Closing the window from above

Example 1: chloramine, in cc-pVDZ

Chloramine (ClH₂N, SMILES NCl). Its nuclei are fixed at these points, in Å:
N 1.114 0.127 0
Cl −0.629 −0.008 0
H3 1.444 −0.372 0.823
H4 1.444 −0.372 −0.823
We keep 14 electrons in 36 localized RHF/cc-pVDZ orbitals, and freeze 12 core electrons. Filled in Hartree–Fock: 1 = sp(N), 2 = σ(N–Cl), 3 = σ(N–H3), 4 = σ(N–H4), 5 = s(Cl), 6 = pz(Cl), 7 = p(Cl). Empty: 8 = σ*(N–Cl), 9 = σ*(N–H3), 10 = σ*(N–H4). Outer (empty, and beyond the valence shells): 11–19 = s, px, py, pz, dxy, dyz, dz², dxz, dx²−y² on N; 20–28 = s, px, py, pz, dxy, dyz, dz², dxz, dx²−y² on Cl; 29–32 = s, px, py, pz on H3; 33–36 = s, px, py, pz on H4.

H is the Hamiltonian in these orbitals, defined by its integrals rounded to doubles, and E₀ is its lowest singlet energy, in this finite basis and not the continuum. Energies are in millihartree, measured from the Hartree–Fock energy, rounded to −515.07196 hartree. Hartree–Fock means the solution that our iterations reach, which need not be the lowest. Bounds are proved, rounding errors included, and other numbers are only computed. The bounds are rounded outwards, and the windows between them come from the printed numbers. A solve can stop short of its optimum, usually by under 0.1 millihartree, so two solves of the same program can differ slightly.

The energy of any singlet is an upper bound on E₀. There are C(36,7)·C(36,7) ≈ 7.0×10¹³ determinants with S_z = 0, so we use selected configuration interaction. It repeatedly adds the configurations with the largest second-order energy per determinant, and diagonalizes again. A configuration holds every determinant with given orbital occupations, so the spin can be made exact. We then round the coefficients to integers that keep it exact, and sum the density matrices in integer arithmetic.

To gauge the correlation, we look at some of the strongest pair excitations, which move both electrons of a filled orbital i to an empty one a. Each couples to Hartree–Fock by K = (ia|ia) and lies Δ above it, so mixing in that one alone changes the energy by Δ/2 − √(Δ²/4 + K²).
Pair excitations: σ(N–Cl) → σ*(N–Cl) has K = 155 and Δ = 1271, which give −18.6; σ(N–H3) → σ*(N–H3) has K = 165 and Δ = 1874, which give −14.4; pz(Cl) → outer dz²(Cl) has K = 112 and Δ = 2197, which give −5.7; sp(N) → outer py(N) has K = 99 and Δ = 2469, which give −4.0; p(Cl) → outer dyz(Cl) has K = 91 and Δ = 2074, which give −4.0; pz(Cl) → outer dyz(Cl) has K = 90 and Δ = 2082, which give −3.9.

How fast the energy converges depends on the orbitals, so we try several kinds at equal size, drop the worst as we go, and grow the rest. Canonical orbitals diagonalize the Fock matrix, and MP2 natural orbitals diagonalize MP2's density matrix, in both cases without mixing orbitals of different Hartree–Fock occupation. The plain natural orbitals diagonalize the whole one-electron density matrix from a rough solve of the lower-bound program in the row “T2′ in full” below. We first grow two or more small pilot states, from starting points that the rough solve suggests. In each kind of orbitals we then start from the configurations nearest the occupations of the most promising pilot. If those configurations hold more than one low state, we try up to five and keep the best. The correction is that of second-order perturbation theory, and is no bound. Where a second-order correction has too many terms to sum, we estimate it from a random sample of them.

With about 5,000 determinants:
orbitals | weight of the leading configuration | E₀ ≤ | correction | their sum
canonical | 0.92 | −252.03 | −82.45 | −334.48
MP2 natural | 0.91 | −285.16 | −62.99 | −348.15
natural | 0.91 | −283.37 | −64.12 | −347.49
localized | 0.90 | −299.75 | −44.44 | −344.19

With about 20,000 determinants:
orbitals | weight of the leading configuration | E₀ ≤ | correction | their sum
canonical | 0.90 | −306.07 | −36.98 | −343.05
MP2 natural | 0.90 | −313.64 | −31.94 | −345.58
natural | 0.90 | −313.10 | −32.58 | −345.68
localized | 0.89 | −318.34 | −23.29 | −341.63
We drop the canonical orbitals.

With about 60,000 determinants:
orbitals | weight of the leading configuration | E₀ ≤ | correction | their sum
MP2 natural | 0.89 | −321.37 | −24.73 | −346.10
natural | 0.89 | −321.11 | −24.19 | −345.30
localized | 0.89 | −326.67 | −16.64 | −343.31
We drop the natural orbitals.

With about 400,000 determinants:
orbitals | weight of the leading configuration | E₀ ≤ | correction | their sum
MP2 natural | 0.88 | −330.75 | −15.94 | −346.69
localized | 0.88 | −335.77 | −8.17 | −343.94

With about 2 million determinants:
orbitals | weight of the leading configuration | E₀ ≤ | correction | their sum
MP2 natural | 0.88 | −338.10 | −7.41 | −345.51
localized | 0.88 | −340.73 | −4.42 | −345.15

The best is −340.73, in localized orbitals. Extrapolating their last two energies linearly to zero correction suggests E₀ ≈ −340.73 − 4.42·4.96/3.75 = −346.58.

To see which configurations matter, we also grow a small state in the localized orbitals. It starts in the same way, but from the occupations of the best state in the last table. With about 25,000 determinants it gives E₀ ≤ −320.22, and second-order perturbation theory would lower its energy by 21.1. Here are some of its leading configurations, listing at most twelve double excitations, where ² marks two electrons.
configuration | weight
Hartree–Fock | 0.89
σ(N–Cl)² → σ*(N–Cl)² | 0.010
σ(N–H4)² → σ*(N–H4)² | 0.0050
pz(Cl), p(Cl) → outer dyz(Cl), outer dz²(Cl) | 0.0025
pz(Cl)² → outer dz²(Cl)² | 0.0017
pz(Cl), p(Cl) → outer py(Cl), outer pz(Cl) | 0.0017
sp(N), σ(N–Cl) → σ*(N–Cl), outer py(N) | 0.0016
s(Cl), pz(Cl) → σ*(N–Cl), outer dxz(Cl) | 0.0016
s(Cl), p(Cl) → σ*(N–Cl), outer dxy(Cl) | 0.0016
pz(Cl), p(Cl) → outer dyz(Cl), outer dx²−y²(Cl) | 0.0015
pz(Cl), p(Cl) → outer dxy(Cl), outer dxz(Cl) | 0.0014
σ(N–Cl), σ(N–H4) → σ*(N–Cl), σ*(N–H4) | 0.0014
sp(N)² → outer py(N)² | 0.0013
By the number of electrons moved from their Hartree–Fock orbitals:
electrons moved | determinants | weight
0 | 1 | 0.8919
1 | 158 | 8.3×10⁻⁴
2 | 15,000 | 0.1041
3 | 2,300 | 6.4×10⁻⁴
4 | 7,500 | 0.0025
6 | 24 | 4.2×10⁻⁶

Only a lower bound can prove how near we are to E₀.

A lower bound L comes from a semidefinite program that writes H − L as a sum of squares, plus terms that vanish at this electron number and spin. The P, Q and G conditions supply the squares O†O in which O is a sum of terms a_p a_q (P), of terms a†_p a†_q (Q), or of terms a†_p a_q and a constant (G). The T2′ condition supplies (C + u)†(C + u) + (C + v)(C + v)†, whose three-body parts cancel. Here C is a sum of cubic terms a†_p a_q a_r, and u and v are sums of single annihilators. The T1 condition supplies C†C + CC† with C a sum of terms a_p a_q a_r. For a singlet, T1 and T2′ each split by the spin of C, into a doublet and a quartet part. The quartet part of T2′ has no u or v, so it is plain T2. The dual program minimizes the energy over one- and two-electron density matrices that give the vanishing terms a zero mean and no allowed square a negative one. No real state need have these relaxed density matrices. A square's mean is a quadratic form in its coefficients, so each condition says that this form's matrix has no negative eigenvalue. To write it, we normal-order the terms with respect to Hartree–Fock, and count distinct products of spin-orbital operators as orthonormal.

In the tables of lower bounds, each row adds its own conditions to P, Q and G. T2′ there means its doublet part. Before the bound comes the lowest eigenvalue of the added matrix at the relaxed density matrices of P, Q and G, in thousandths. A negative eigenvalue is a violation, and any above −0.05 is shown as 0.
conditions | T2′ triples | lowest eigenvalue | E₀ ≥ | window
P, Q and G alone | 0 | – | −446.25 | 105.52
T1 | – | −9.5 | −431.54 | 90.81
T2′ in full | 46656 | −36.2 | −348.01 | 7.28
So −348.01 ≤ E₀ ≤ −340.73. If the extrapolation is right, 5.85 of that window is the trial state's error and 1.43 the lower bound's.

Example 2: dimethylamine with its C3–H10 bond stretched to 1.90 Å, in the valence orbitals of 6-31G

The definitions and methods carry over from above, with every symbol now referring to this example.

Dimethylamine (C₂H₇N, SMILES CNC, with its heavy atoms numbered from the left), with its C3–H10 bond stretched from 1.09 to 1.90 Å. Its nuclei are fixed at these points, in Å:
C1 −0.02 0.225 −1.233
N 0.144 −0.544 −0.017
C3 −0.025 0.259 1.176
H4 0.098 −0.436 −2.09
H5 −0.996 0.73 −1.306
H6 0.76 0.986 −1.27
H7 −0.524 −1.309 −0.007
H8 0.755 1.021 1.196
H9 −1.002 0.766 1.231
H10 0.173 −0.851 2.705
We keep 20 electrons in 19 localized RHF/6-31G valence orbitals, freeze 6 core electrons and leave out everything beyond the span of the intrinsic atomic orbitals (built on a minimal ANO-RCC basis). Filled in Hartree–Fock: 1 = σ(C1–N), 2 = σ(C1–H4), 3 = σ(C1–H5), 4 = σ(C1–H6), 5 = sp(N), 6 = σ(N–C3), 7 = σ(N–H7), 8 = σ(C3–H8), 9 = σ(C3–H9), 10 = σ(C3–H10). Empty: 11 = σ*(C1–N), 12 = σ*(C1–H4), 13 = σ*(C1–H5), 14 = σ*(C1–H6), 15 = σ*(N–C3), 16 = σ*(N–H7), 17 = σ*(C3–H8), 18 = σ*(C3–H9), 19 = σ*(C3–H10).

Energies are in millihartree, measured from the Hartree–Fock energy, rounded to −134.04364 hartree.

There are C(19,10)·C(19,10) ≈ 8.5×10⁹ determinants with S_z = 0, so we use selected configuration interaction.

Pair excitations: σ(C3–H10) → σ*(C3–H10) has K = 162 and Δ = 577, which give −42.4; σ(N–H7) → σ*(N–H7) has K = 173 and Δ = 1869, which give −15.9; σ(N–C3) → σ*(N–C3) has K = 170 and Δ = 1920, which give −14.9; σ(C1–H6) → σ*(C1–H6) has K = 158 and Δ = 1697, which give −14.6; σ(C3–H8) → σ*(C3–H8) has K = 159 and Δ = 1723, which give −14.5; σ(C1–N) → σ*(C1–N) has K = 167 and Δ = 1924, which give −14.4.

With about 2,000 determinants:
orbitals | weight of the leading configuration | E₀ ≤ | correction | their sum
canonical | 0.90 | −163.66 | −66.97 | −230.63
MP2 natural | 0.88 | −189.82 | −40.73 | −230.55
natural | 0.88 | −187.59 | −42.44 | −230.03
localized | 0.86 | −222.41 | −13.13 | −235.54

With about 6,000 determinants:
orbitals | weight of the leading configuration | E₀ ≤ | correction | their sum
canonical | 0.89 | −201.64 | −29.21 | −230.85
MP2 natural | 0.87 | −213.06 | −19.10 | −232.16
natural | 0.87 | −212.31 | −21.72 | −234.03
localized | 0.85 | −229.61 | −6.65 | −236.26

With about 20,000 determinants:
orbitals | weight of the leading configuration | E₀ ≤ | correction | their sum
canonical | 0.87 | −216.74 | −16.79 | −233.53
MP2 natural | 0.85 | −223.28 | −12.45 | −235.73
natural | 0.85 | −223.38 | −12.27 | −235.65
localized | 0.84 | −233.08 | −3.44 | −236.52
We drop the canonical orbitals.

With about 100,000 determinants:
orbitals | weight of the leading configuration | E₀ ≤ | correction | their sum
MP2 natural | 0.85 | −228.32 | −7.22 | −235.54
natural | 0.85 | −228.37 | −7.21 | −235.58
localized | 0.84 | −235.39 | −1.56 | −236.95
We drop the MP2 natural orbitals.

With about 500,000 determinants:
orbitals | weight of the leading configuration | E₀ ≤ | correction | their sum
natural | 0.84 | −232.44 | −4.31 | −236.75
localized | 0.84 | −236.36 | −0.44 | −236.80

With about 2 million determinants:
orbitals | weight of the leading configuration | E₀ ≤ | correction | their sum
natural | 0.84 | −235.05 | −1.86 | −236.91
localized | 0.84 | −236.70 | −0.17 | −236.87

The best is −236.70, in localized orbitals. Extrapolating their last two energies linearly to zero correction suggests E₀ ≈ −236.70 − 0.17·0.34/0.27 = −236.91.

To see which configurations matter, we also grow a small state in the localized orbitals. With about 25,000 determinants it gives E₀ ≤ −233.45, and second-order perturbation theory would lower its energy by 3.2. Here are some of its leading configurations, listing at most twelve double excitations, where ² marks two electrons.
configuration | weight
Hartree–Fock | 0.84
σ(C3–H10)² → σ*(C3–H10)² | 0.059
σ(C1–H6)² → σ*(C1–H6)² | 0.0071
σ(C1–H4)² → σ*(C1–H4)² | 0.0071
σ(C1–H5)² → σ*(C1–H5)² | 0.0070
σ(C3–H8)² → σ*(C3–H8)² | 0.0070
σ(C3–H9)² → σ*(C3–H9)² | 0.0069
σ(N–H7)² → σ*(N–H7)² | 0.0069
σ(N–C3)² → σ*(N–C3)² | 0.0059
σ(C1–N)² → σ*(C1–N)² | 0.0058
σ(C3–H8), σ(C3–H10) → σ*(C3–H8), σ*(C3–H10) | 0.0016
σ(C1–N), σ(N–C3) → σ*(C1–N), σ*(N–C3) | 0.0014
σ(N–C3), σ(C3–H10) → σ*(N–C3), σ*(C3–H10) | 0.0014
σ(C3–H10) → σ*(C3–H10) | 5.5×10⁻⁴
σ(C3–H8)², σ(C3–H10)² → σ*(C3–H8)², σ*(C3–H10)² | 5.2×10⁻⁴
σ(C3–H9)², σ(C3–H10)² → σ*(C3–H9)², σ*(C3–H10)² | 5.0×10⁻⁴
σ(C1–H6)², σ(C3–H10)² → σ*(C1–H6)², σ*(C3–H10)² | 4.9×10⁻⁴
σ(C1–H4)², σ(C3–H10)² → σ*(C1–H4)², σ*(C3–H10)² | 4.9×10⁻⁴
By the number of electrons moved from their Hartree–Fock orbitals:
electrons moved | determinants | weight
0 | 1 | 0.8422
1 | 116 | 9.9×10⁻⁴
2 | 6,800 | 0.1470
3 | 3,700 | 7.7×10⁻⁴
4 | 13,000 | 0.0088
5 | 268 | 2.1×10⁻⁵
6 | 1,500 | 2.0×10⁻⁴

Only a lower bound can prove how near we are to E₀.

In the tables of lower bounds, each row adds its own conditions to P, Q and G. Before the bound comes the lowest eigenvalue of the added matrix at the relaxed density matrices of P, Q and G (in the last row, of T1 and the T2 quartet at those of T2′), in thousandths.
conditions | T2′ triples | lowest eigenvalue | E₀ ≥ | window
P, Q and G alone | 0 | – | −313.02 | 76.32
T2′ in full | 6859 | −40.7 | −238.64 | 1.94
T2′, T1 and the T2 quartet | – | −0.1 | −238.64 | 1.94
So −238.64 ≤ E₀ ≤ −236.70. If the extrapolation is right, 0.21 of that window is the trial state's error and 1.73 the lower bound's.

Example 3: carbodiimide with its N1–C–N3 angle at 105°, in 6-31G

The definitions and methods carry over from above, with every symbol now referring to this example.

Carbodiimide (CH₂N₂, SMILES N=C=N, with its heavy atoms numbered from the left), with its N1–C–N3 angle set to 105°. Its nuclei are fixed at these points, in Å:
N1 0.947 −0.123 0.204
C 0 0 −0.529
N3 −0.947 0.123 0.204
H4 1.836 0.331 0.158
H5 −1.836 −0.331 0.158
We keep 16 electrons in 28 localized RHF/6-31G orbitals, and freeze 6 core electrons. Filled in Hartree–Fock: 1 = sp(N1), 2 = σ(N1–C), 3 = π(N1–C), 4 = σ(N1–H4), 5 = σ(C–N3), 6 = π(C–N3), 7 = sp(N3), 8 = σ(N3–H5). Empty: 9 = σ*(N1–C), 10 = π*(N1–C), 11 = σ*(N1–H4), 12 = σ*(C–N3), 13 = π*(C–N3), 14 = σ*(N3–H5). Outer (empty, and beyond the valence shells): 15–18 = s, px, py, pz on N1; 19–22 = s, px, py, pz on C; 23–26 = s, px, py, pz on N3; 27 = s on H4; 28 = s on H5.

Energies are in millihartree, measured from the Hartree–Fock energy, rounded to −147.61074 hartree.

There are C(28,8)·C(28,8) ≈ 9.7×10¹² determinants with S_z = 0, so we use selected configuration interaction.

Pair excitations: π(N1–C) → π*(N1–C) has K = 154 and Δ = 841, which give −27.3; π(C–N3) → π*(C–N3) has K = 154 and Δ = 843, which give −27.3; σ(N1–H4) → σ*(N1–H4) has K = 171 and Δ = 1920, which give −15.1; σ(C–N3) → σ*(C–N3) has K = 156 and Δ = 2966, which give −8.2.

With about 3,000 determinants:
orbitals | weight of the leading configuration | E₀ ≤ | correction | their sum
canonical | 0.88 | −246.04 | −113.17 | −359.21
MP2 natural | 0.88 | −276.68 | −78.71 | −355.39
natural | 0.87 | −274.81 | −93.24 | −368.05
localized | 0.87 | −286.30 | −69.55 | −355.85

With about 10,000 determinants:
orbitals | weight of the leading configuration | E₀ ≤ | correction | their sum
canonical | 0.87 | −299.07 | −57.96 | −357.03
MP2 natural | 0.86 | −309.48 | −52.07 | −361.55
natural | 0.86 | −309.28 | −50.62 | −359.90
localized | 0.85 | −314.52 | −40.96 | −355.48
We drop the canonical orbitals.

With about 30,000 determinants:
orbitals | weight of the leading configuration | E₀ ≤ | correction | their sum
MP2 natural | 0.84 | −325.57 | −34.74 | −360.31
natural | 0.84 | −326.31 | −37.30 | −363.61
localized | 0.84 | −329.58 | −27.66 | −357.24
We drop the MP2 natural orbitals.

With about 100,000 determinants:
orbitals | weight of the leading configuration | E₀ ≤ | correction | their sum
natural | 0.82 | −337.15 | −24.53 | −361.68
localized | 0.82 | −340.13 | −20.55 | −360.68

With about 600,000 determinants:
orbitals | weight of the leading configuration | E₀ ≤ | correction | their sum
natural | 0.81 | −348.48 | −13.66 | −362.14
localized | 0.80 | −350.33 | −10.82 | −361.15

The best so far is −350.33, in localized orbitals. Extrapolating their last two energies linearly to zero correction suggests E₀ ≈ −350.33 − 10.82·10.20/9.73 = −361.67.

In a last round we aim for about 2 million determinants, but one state falls more than 20% short. The natural orbitals give E₀ ≤ −354.07 with about 2 million, and the localized orbitals give E₀ ≤ −354.38 with about 1.6 million.

To see which configurations matter, we also grow a small state in the localized orbitals. With about 25,000 determinants it gives E₀ ≤ −327.40, and second-order perturbation theory would lower its energy by 28.6. Here are some of its leading configurations, listing at most twelve double excitations, where ² marks two electrons.
configuration | weight
Hartree–Fock | 0.84
π(N1–C)² → π*(N1–C)² | 0.023
π(C–N3)² → π*(C–N3)² | 0.023
σ(N3–H5)² → σ*(N3–H5)² | 0.0050
sp(N1), π(N1–C) → π*(N1–C), π*(C–N3) | 0.0046
π(C–N3), sp(N3) → π*(N1–C), π*(C–N3) | 0.0046
σ(C–N3), π(C–N3) → σ*(C–N3), π*(C–N3) | 0.0040
σ(N1–C), π(N1–C) → σ*(N1–C), π*(N1–C) | 0.0040
σ(C–N3)² → σ*(C–N3)² | 0.0017
σ(N1–C)² → σ*(N1–C)² | 0.0017
π(N1–C)² → π*(N1–C), σ*(C–N3) | 0.0015
π(C–N3)² → σ*(N1–C), π*(C–N3) | 0.0015
sp(N1), sp(N3) → π*(N1–C), π*(C–N3) | 0.0012
sp(N3) → π*(N1–C) | 9.6×10⁻⁴
π(N1–C)², π(C–N3)² → π*(N1–C)², π*(C–N3)² | 6.0×10⁻⁴
π(N1–C) → σ*(N1–C) | 2.0×10⁻⁴
π(C–N3) → σ*(C–N3) | 2.0×10⁻⁴
σ(N1–C) → π*(N1–C) | 2.0×10⁻⁴
σ(C–N3) → π*(C–N3) | 2.0×10⁻⁴
By the number of electrons moved from their Hartree–Fock orbitals:
electrons moved | determinants | weight
0 | 1 | 0.8411
1 | 200 | 0.0044
2 | 14,000 | 0.1462
3 | 2,900 | 0.0026
4 | 7,600 | 0.0057
5 | 42 | 2.0×10⁻⁵
6 | 79 | 3.3×10⁻⁵

Only a lower bound can prove how near we are to E₀.

We use the doublet part of T2′, in which C has spin ½ and is a sum of terms E_pq a_r, where E_pq = a†_p↑ a_q↑ + a†_p↓ a_q↓.

In the tables of lower bounds, each row adds its own conditions to P, Q and G. Before the bound comes the lowest eigenvalue of the added matrix at the relaxed density matrices of P, Q and G, in thousandths.
conditions | T2′ triples | lowest eigenvalue | E₀ ≥ | window
P, Q and G alone | 0 | – | −482.53 | 128.15
T2′ in full | 21952 | −62.0 | −367.82 | 13.44
So −367.82 ≤ E₀ ≤ −354.38. If the extrapolation is right, 7.29 of that window is the trial state's error and 6.15 the lower bound's.